12 + 4 unequal charges on the sphere S² with the logarithmic repulsion −ln r

16 classical particles lie on the unit sphere in ℝ³: 12 of kind A with charge q = 1 and 4 of kind B with charge q = 10. A pair at chord distance r has the energy qq′ times −ln r. Enclose the lowest total energy E₀.

Bounds are rounded outwards (lower ones down, upper ones up). Unless stated otherwise, gaps come from the printed bounds.

With t = x·y = 1 − r²/2, two unit charges have f(t) = −½ ln(2 − 2t). The zonal polynomials of S² are P₁ = t, P₂ = (3t² − 1)/2, P₃ = (5t³ − 3t)/2, P₄ = (35t⁴ − 30t² + 3)/8, … By the addition theorem, Σ_ij z_i z_j P_k(t_ij) ≥ 0 for any weights z.

First take z = q. Then any h = Σ c_k P_k ≤ f with c₁, c₂, … ≥ 0 gives E₀ ≥ [2704c₀ − 412h(1)]/2, as Σq = 52 and Σq² = 412. That is the Delsarte–Yudin problem for M = 676/103 ≈ 6.563 equal particles. If their low multipoles vanished, a particle's partners would have Σ t^j = M⟨t^j⟩ − 1, with the uniform average ⟨t^j⟩, that is −1, 1.1877, −1, 0.3126, … The best h of degree m touches f at the nodes t of their Gauss or Radau rule, with weights w, and proves 206 Σ w f. The table uses the unrounded t and w.
m | t (w) | f(t) | lower bound
1 | −0.180 (5.56) | −0.4292 | −491.9
2 | −1 (1.18), 0.041 (4.38) | −0.6931, −0.3256 | −462.5
3 | −0.865 (1.55), 0.085 (4.01) | −0.6582, −0.3023 | −460.1

A single h touches f at the same t for all pairs, whatever their charges. Instead give pairs of the kinds a and b their own h_ab = c_ab + Σ G_k[a, b] P_k ≤ f. If the matrices G_k are positive semidefinite, each multipole term T_k = ½ Σ_ij q_i q_j G_k[a_i, a_j] P_k(t_ij) is nonnegative, and E is a constant plus Σ_pairs qq′(f − h_ab) + Σ T_k. A certificate of degree 4, checked in interval arithmetic, is
h_AA = −0.23362 + 0.6821 P₁ + 0.3245 P₂ + 0.1894 P₃ + 0.0873 P₄
h_AB = −0.25793 + 0.5801 P₁ + 0.1853 P₂ + 0.044 P₃ + 0.0009 P₄
h_BB = −0.29545 + 0.4934 P₁ + 0.1059 P₂ + 0.0103 P₃ + 0.0001 P₄
The G_k pass an exact positivity test, with determinants 3.2×10⁻⁵, 2.8×10⁻⁵, 1.5×10⁻⁵, 7.9×10⁻⁶. The constant is qq′c_ab for each pair, less ½q² Σ_k G_k[a, a] for each particle:
E₀ ≥ 66 × (−0.23362) + 480 × (−0.25793) + 600 × (−0.29545) − 6 × 1.2833 − 200 × 0.6097 = −446.13512.

Semidefinite programs give the best certificates. The middle columns are the dual optimum's nearest shell with at least 0.05 partners, as t (partners), and are uncertified.
degree | A around A | A around B | B around B | lower bound | seconds
1 | 0.119 (11) | −0.07 (12) | −0.299 (3) | −487.8 | 0.07
2 | 0.488 (10.5) | 0.202 (8.34) | −0.196 (2.77) | −455.5 | 0.1
4 | 0.772 (5.83) | 0.279 (7.66) | −0.185 (2.64) | −446.03 | 0.2
5 | 0.806 (4.62) | 0.337 (6.98) | −0.185 (2.55) | −444.36 | 0.2
6 | 0.837 (3.87) | 0.374 (6.14) | −0.181 (2.5) | −443.351 | 0.2
10 | 0.866 (2.67) | 0.415 (5.52) | −0.192 (2.47) | −442.744 | 0.5
18 | 0.865 (2.63) | 0.417 (5.56) | −0.191 (2.41) | −442.736 | 0.98

The best of 800 numerical descents (point group C2) has its nearest pairs in these ranges (up to four in a row).
pairs | t (partners) | energy of all such pairs
A around A | 0.9 to 0.82 (2.5), 0.76 (0.33), 0.68 (0.33), 0.57 to 0.51 (1) | −7.2966
A around B | 0.47 to 0.39 (5), 0.16 (0.5), 0.06 to 0.04 (1.5), −0.12 to −0.18 (1.5) | −152.3850
B around B | −0.18 to −0.23 (2.5), −0.81 (0.5) | −282.8759
So −442.736 ≤ E₀ ≤ −442.557. Relative to the correlation energy (the 221.2 saved over random positions), the gap is 7.9% with a single h of degree 3, and with matrices 20% at degree 1, 5.9% at 2, 1.6% at 4, 0.82% at 5, 0.36% at 6, 0.085% at 10 and 0.081% at 18.

From unrounded values, the last gap comes from f − h on AB pairs (24%), f − h on AA pairs (19%), T₉ (11%), T₁₀ (11%) and other terms, each no larger (35% in all). In the degree-18 certificate, the top eigenvectors of G₁, G₂, …, times the charges, weight a B 8.24, 5.28, 2.03, −0.55, −1.8, −1.57, −0.31, 1.15 times as much as an A, against the charge ratio 10.